Bottom of the lowest band, from local energies, in a square lattice with plane group p4gm

A particle in the infinite continuum has H = −∇² + V, where

V = −C₁ − 1.5 C₂ + 1.5 C₃
C₁ = cos 2x + cos 2y
C₂ = sin 2x sin y − sin x sin 2y
C₃ = cos 2x cos 2y

Lengths are in units of a/2π and energies of (2πħ/a)²/2m, for a square of side a. Reciprocal vectors G = (h, j) have integer entries, and |G|² = h² + j². Bound the least energy E₀, which is measured from V's mean.

Bounds are rounded outwards (lower ones down, upper ones up). Percentages come from the printed numbers.

Term by term V ≥ −(1×2 + 1.5×2 + 1.5×1) = −6.5, and subdividing the cell proves V ≥ v = −2.21. To improve on E₀ ≥ −2.21, write H = (∇ + ∇S)†·(∇ + ∇S) + ε, with S real and periodic. Here ε = V + ∇²S − |∇S|² is the local energy of exp(−S). The first term is nonnegative and annihilates exp(−S), so min ε ≤ E₀ ≤ max ε (Barta).

Build S from C₁, C₂ and C₃. Each symmetrized wave C below has −∇²C = tC, so its coefficient in ∇Cᵢ·∇Cⱼ is that in CᵢCⱼ times (tᵢ + tⱼ − t)/2.

wave | t | size at most
C₁ | 4 | 2
C₂ | 5 | 2
C₃ | 8 | 1
C₄ = cos x cos y | 2 | 1
C₅ = cos 3x cos y + cos x cos 3y | 10 | 2
C₆ = sin 3x sin 2y − sin 2x sin 3y | 13 | 2
C₇ = cos 4x + cos 4y | 16 | 2
C₈ = sin 4x sin y − sin x sin 4y | 17 | 2
C₉ = cos 3x cos 3y | 18 | 1
C₁₀ = cos 4x cos 2y + cos 2x cos 4y | 20 | 2
C₁₁ = sin 4x sin 3y − sin 3x sin 4y | 25 | 2
C₁₂ = cos 4x cos 4y | 32 | 1

C₁² = 1 + 2 C₃ + (1/2) C₇, so |∇C₁|² = 4 − 2 C₇
C₁C₂ = −(1/2) C₂ − (1/2) C₆ + (1/2) C₈, so ∇C₁·∇C₂ = −C₂ + C₆ − 2 C₈
C₁C₃ = (1/2) C₁ + (1/2) C₁₀, so ∇C₁·∇C₃ = 2 C₁ − 2 C₁₀
C₂² = 1/2 − (1/2) C₄ − (1/4) C₁ + (1/2) C₅ − (1/4) C₇ − (1/2) C₉ + (1/4) C₁₀, so |∇C₂|² = 5/2 − 2 C₄ − (3/4) C₁ + (3/4) C₇ + 2 C₉ − (5/4) C₁₀
C₂C₃ = −(1/4) C₈ + (1/4) C₁₁, so ∇C₂·∇C₃ = (1/2) C₈ − (3/2) C₁₁
C₃² = 1/4 + (1/4) C₇ + (1/4) C₁₂, so |∇C₃|² = 2 − 2 C₁₂

For S = s₁C₁ + s₂C₂ + s₃C₃, ε has mean −4 s₁² − 2.5 s₂² − 2 s₃², and its terms include C₁ times −1 − 4 s₁ − 4 s₁s₃ + 0.75 s₂², C₂ times −1.5 − 5 s₂ + 2 s₁s₂ and C₃ times 1.5 − 8 s₃.

The coefficients −0.25, −0.3 and 0.1875 would make ∇²S cancel V. Tuned for a term-by-term estimate, S = −0.19 C₁ − 0.28 C₂ + 0.19 C₃ gives
ε = −0.4126 − 0.0368 C₁ + 0.0064 C₂ − 0.02 C₃ + 0.1568 C₄ − 0.1064 C₆ + 0.0134 C₇ + 0.266 C₈ − 0.1568 C₉ − 0.0464 C₁₀ − 0.1596 C₁₁ + 0.0722 C₁₂.
The waves add up to at most 1.6758 in size, so E₀ ≥ −2.089.

Tuned for the true minimum, S = −0.16 C₁ − 0.22 C₂ + 0.15 C₃ gives
ε = −0.2684 − 0.2277 C₁ − 0.3296 C₂ + 0.3 C₃ + 0.0968 C₄ − 0.0704 C₆ + 0.0149 C₇ + 0.1738 C₈ − 0.0968 C₉ − 0.0355 C₁₀ − 0.099 C₁₁ + 0.045 C₁₂.
Subdivision proves −0.670 ≤ ε ≤ 1.24 everywhere.

Since min ε is concave in S, it can be maximized numerically, and then proved by subdivision. The listed waves join S in order of their terms' sizes in the last ε above. The shortfall is measured from the upper end of −0.404587 ≤ E₀ ≤ −0.404586, which Ritz's method and a Schur complement give in 476 fully symmetric functions (the ground state is positive, so it has that symmetry).

waves in S | rounded coefficients of C₁, C₂, C₃ | E₀ ≥ | relative shortfall | time
C₁, C₂ and C₃ | −0.16, −0.22, 0.15 | −0.663 | 64% | 34 ms
+ C₈, C₁₁ | −0.19, −0.25, 0.17 | −0.593 | 47% | 60 ms
+ C₄, C₆, C₉ | −0.18, −0.26, 0.17 | −0.477 | 18% | 89 ms
+ C₅, C₇, C₁₀, C₁₂ | −0.18, −0.26, 0.17 | −0.435 | 7.5% | 0.2 s
+ 12 more from the previous row's ε | −0.19, −0.27, 0.18 | −0.4089 | 1.1% | 1.6 s
+ 24 more from the previous row's ε | −0.19, −0.27, 0.18 | −0.40498 | 0.097% | 5.9 s

Add one wave to C₁, C₂ and C₃ and optimize again, for six of the nine others. C₄ with a rounded coefficient of 0.072 gives E₀ ≥ −0.619 (removing 17% of the shortfall), C₈ with 0.0070 gives −0.614 (19%), C₉ with −0.0057 gives −0.646 (6.6%) and C₁₀ with 0.0027 gives −0.644 (7.4%). C₆ and C₁₁ each remove little or nothing.

Second-order perturbation theory gives −1²×1/4 − 1.5²×(1/2)/5 − 1.5²×(1/4)/8 ≈ −0.5453, which is provably too low, by about 35% of |E₀|.